Handy–Bessis bounds for the potential 0.5r³ + r⁶ (two dimensions, ℓ = 3)

A particle in two dimensions has H = p² + V(r), with V = 0.5r³ + r⁶ and ħ = 2m = 1. Its angular momentum is ℓ = 3. Bound the lowest level of this sector, E₀.

Bounds, including derived ones, are rounded outwards (lower ones down, upper ones up). Widths and widening factors come from the printed numbers.

The reduced radial function u obeys −u″ + Uu = Eu, with U = 8.75r⁻² + 0.5r³ + r⁶, and vanishes at the origin like r^(7/2). The lowest state has no node, so μₜ = ∫rᵗ Gu dr, with G = r^(7/2), are the moments of a positive measure. For a test function Gh, (H − E)Gh = GR with
  R = −h″ − 7r⁻¹h′ + (r⁶ + 0.5r³ − E)h.
At E = E₀, ∫GRu dr = 0. Taking h = rᵗ gives
  μₜ₊₆ + 0.5μₜ₊₃ − Eμₜ − t(t + 6)μₜ₋₂ = 0
With μ₀ = 1, in terms of E, μ₁, μ₋₁, μ₂, μ₃, μ₄ and μ₅,
  μ₆ = E − 0.5μ₃
  μ₇ = Eμ₁ + 7μ₋₁ − 0.5μ₄
  μ₈ = 16 + Eμ₂ − 0.5μ₅
  μ₉ = −0.5E + 27μ₁ + 0.25μ₃ + Eμ₃

Their Hankel matrix must be positive, also when weighted by r⁻¹. For instance,
  μ₄μ₆ − μ₅² = Eμ₄ − 0.5μ₃μ₄ − μ₅² ≥ 0
  μ₅μ₇ − μ₆² = −E² + Eμ₃ + Eμ₁μ₅ − 0.25μ₃² − 0.5μ₄μ₅ + 7μ₅μ₋₁ ≥ 0
Where that fails, some h has R > 0, which the integral above forbids at E₀. At E = 13,
  h = r² − 3.7r + 3.53
  h′ = 2r − 3.7
  h″ = 2
  R = r⁸ − 3.7r⁷ + 3.53r⁶ + 0.5r⁵ − 1.85r⁴ + 1.765r³ − 13r² + 48.1r − 61.89 + 25.9r⁻¹
R is positive for r > 0, with minimum 0.35 at r ≈ 1.00. As h > 0 too, the local energy E + R/h exceeds E, and E₀ > 13 (Barta).
At E = 21,
  h = r⁴ − 5r³ + 7.4r² − 1.2r − 3.1
  h′ = 4r³ − 15r² + 14.8r − 1.2
  h″ = 12r² − 30r + 14.8
  R = r¹⁰ − 5r⁹ + 7.4r⁸ − 0.7r⁷ − 5.6r⁶ + 3.7r⁵ − 21.6r⁴ + 103.45r³ − 195.4r² + 160.2r − 53.3 + 8.4r⁻¹
R is positive for r > 0, with minimum 0.068 at r ≈ 1.40. Here h changes sign at r ≈ 1.61. Kept only where h < 0, so that hR < 0, the test function is a trial state of energy below E, so E₀ < 21.
The table has the best bounds found as more moments are used, each with an exactly checked h. Diagonalization guides the search for E. The interval's width is relative to the first excitation energy in this sector, E₁ − E₀ ≈ 15.8.

moments up to | matrix size | E₀ | width | seconds
r⁶ | 4 | ≥ −0.1 | — | 0.05
r⁸ | 5 | ≥ 14.0 | — | 0.07
r¹⁰ | 6 | [15.2, 19.7] | 0.28 | 0.08
r¹² | 7 | [16.60, 17.29] | 0.044 | 0.1
r¹⁴ | 8 | [16.79, 16.926] | 0.0086 | 0.1
r¹⁶ | 9 | [16.870, 16.897] | 0.0017 | 0.2
r²⁰ | 11 | [16.87825, 16.8795] | 7.9×10⁻⁵ | 0.2
r²⁴ | 13 | [16.878480, 16.878531] | 3.2×10⁻⁶ | 0.3
r²⁸ | 15 | [16.8784883, 16.8784905] | 1.4×10⁻⁷ | 0.4

With moments up to r¹²: leaving out the matrix weighted by r⁻¹ widens the interval to [9.3, 23.7], by a factor of 21. Any positive factor may multiply both the measure and the test function, which changes the recursion. With moments up to r¹², and factors scaled to the diagonalized state's size:

factor | E₀ | width
exp(−1.5r) | [16.61, 17.31] | 0.044
exp(−4r) | [16.56, 17.6] | 0.066
exp(−10r) | [15.9, 22.7] | 0.43
exp(−0.6r²) | [16.73, 17.00] | 0.017
exp(−1.6r²) | [16.853, 17.02] | 0.011
exp(−4r²) | [2.7, 20.1] | 1.1

With the factor exp(−1.6r²),
  R = −h″ + (6.4r − 7r⁻¹)h′ + (r⁶ + 0.5r³ − 10.24r² + 25.6 − E)h
  μₜ₊₆ + 0.5μₜ₊₃ − 10.24μₜ₊₂ + [6.4(t + 4) − E]μₜ − t(t + 6)μₜ₋₂ = 0
At E = 16.84,
  h = r⁶ − 6r⁵ + 14r⁴ − 17.3r³ + 12.66r² − 4.6r + 1.71
  h′ = 6r⁵ − 30r⁴ + 56r³ − 51.9r² + 25.32r − 4.6
  h″ = 30r⁴ − 120r³ + 168r² − 103.8r + 25.32
  R = r¹² − 6r¹¹ + 14r¹⁰ − 16.8r⁹ − 0.58r⁸ + 63.84r⁷ − 103.14r⁶ − 61.078r⁵ + 277.1016r⁴ − 105.749r³ − 304.5608r² + 397.364r − 187.5804 + 32.2r⁻¹
R is positive for r > 0, with minimum 0.0044 at r ≈ 1.35. Also h > 0, so E₀ > 16.84.
At E = 17.1,
  h = r⁴ − 2.3r³ + 1.4r² − 0.87r − 1.06
  h′ = 4r³ − 6.9r² + 2.8r − 0.87
  h″ = 12r² − 13.8r + 2.8
  R = r¹⁰ − 2.3r⁹ + 1.4r⁸ − 0.37r⁷ − 12.45r⁶ + 24.252r⁵ + 19.329r⁴ − 55.3312r³ + 0.6744r² + 49.137r − 31.41 + 6.09r⁻¹
R is positive for r > 0, with minimum 0.020 at r ≈ 0.985. Here h changes sign at r ≈ 1.95, so E₀ < 17.1.

moments up to | E₀ with this factor | width | seconds
r⁶ | ≥ 14.1 | — | 0.05
r⁸ | [15.4, 19.1] | 0.23 | 0.07
r¹⁰ | [16.2, 17.07] | 0.055 | 0.1
r¹² | [16.853, 17.02] | 0.011 | 0.1
r¹⁴ | [16.859, 16.890] | 0.0020 | 0.1
r¹⁶ | [16.8747, 16.8806] | 3.7×10⁻⁴ | 0.2
r²⁰ | [16.87832, 16.878527] | 1.3×10⁻⁵ | 0.3
r²⁴ | [16.8784866, 16.8784936] | 4.4×10⁻⁷ | 0.4
r²⁸ | [16.8784888, 16.8784891] | 1.9×10⁻⁸ | 0.5

Let E* be the lowest level for ℓ = 4. With test functions r^(9/2) exp(−1.6r²) h,
  R = −h″ + (6.4r − 9r⁻¹)h′ + (r⁶ + 0.5r³ − 10.24r² + 32 − E)h
  μₜ₊₆ + 0.5μₜ₊₃ − 10.24μₜ₊₂ + [6.4(t + 5) − E]μₜ − t(t + 8)μₜ₋₂ = 0
  μ₆ = −32 + E + 10.24μ₂ − 0.5μ₃
  μ₇ = −38.4μ₁ + Eμ₁ + 9μ₋₁ + 10.24μ₃ − 0.5μ₄
  μ₈ = 20 − 44.8μ₂ + Eμ₂ + 10.24μ₄ − 0.5μ₅
At E = 22.2,
  h = r⁴ − 6r³ + 12r² − 9.5r + 4
  h′ = 4r³ − 18r² + 24r − 9.5
  h″ = 12r² − 36r + 24
  R = r¹⁰ − 6r⁹ + 12r⁸ − 9r⁷ − 9.24r⁶ + 67.44r⁵ − 92.23r⁴ − 74.72r³ + 182.24r² + 44.1r − 200.8 + 85.5r⁻¹
R is positive for r > 0, with minimum 0.065 at r ≈ 1.33. Also h > 0, so E* > 22.2.
At E = 23.5,
  h = r⁴ + 20r³ − 40r² − 2r − 14.3
  h′ = 4r³ + 60r² − 80r − 2
  h″ = 12r² + 120r − 80
  R = r¹⁰ + 20r⁹ − 40r⁸ − 1.5r⁷ − 14.54r⁶ − 224.8r⁵ + 442.7r⁴ + 567.33r³ − 753.568r² − 689.8r + 678.45 + 18r⁻¹
R is positive for r > 0, with minimum 0.20 at r ≈ 1.07. Here h changes sign at r ≈ 2.02, so E* < 23.5.
Moments up to r²⁸ put E* in [22.9007231, 22.9007234], and E* − E₀ in [6.0222340, 6.0222346].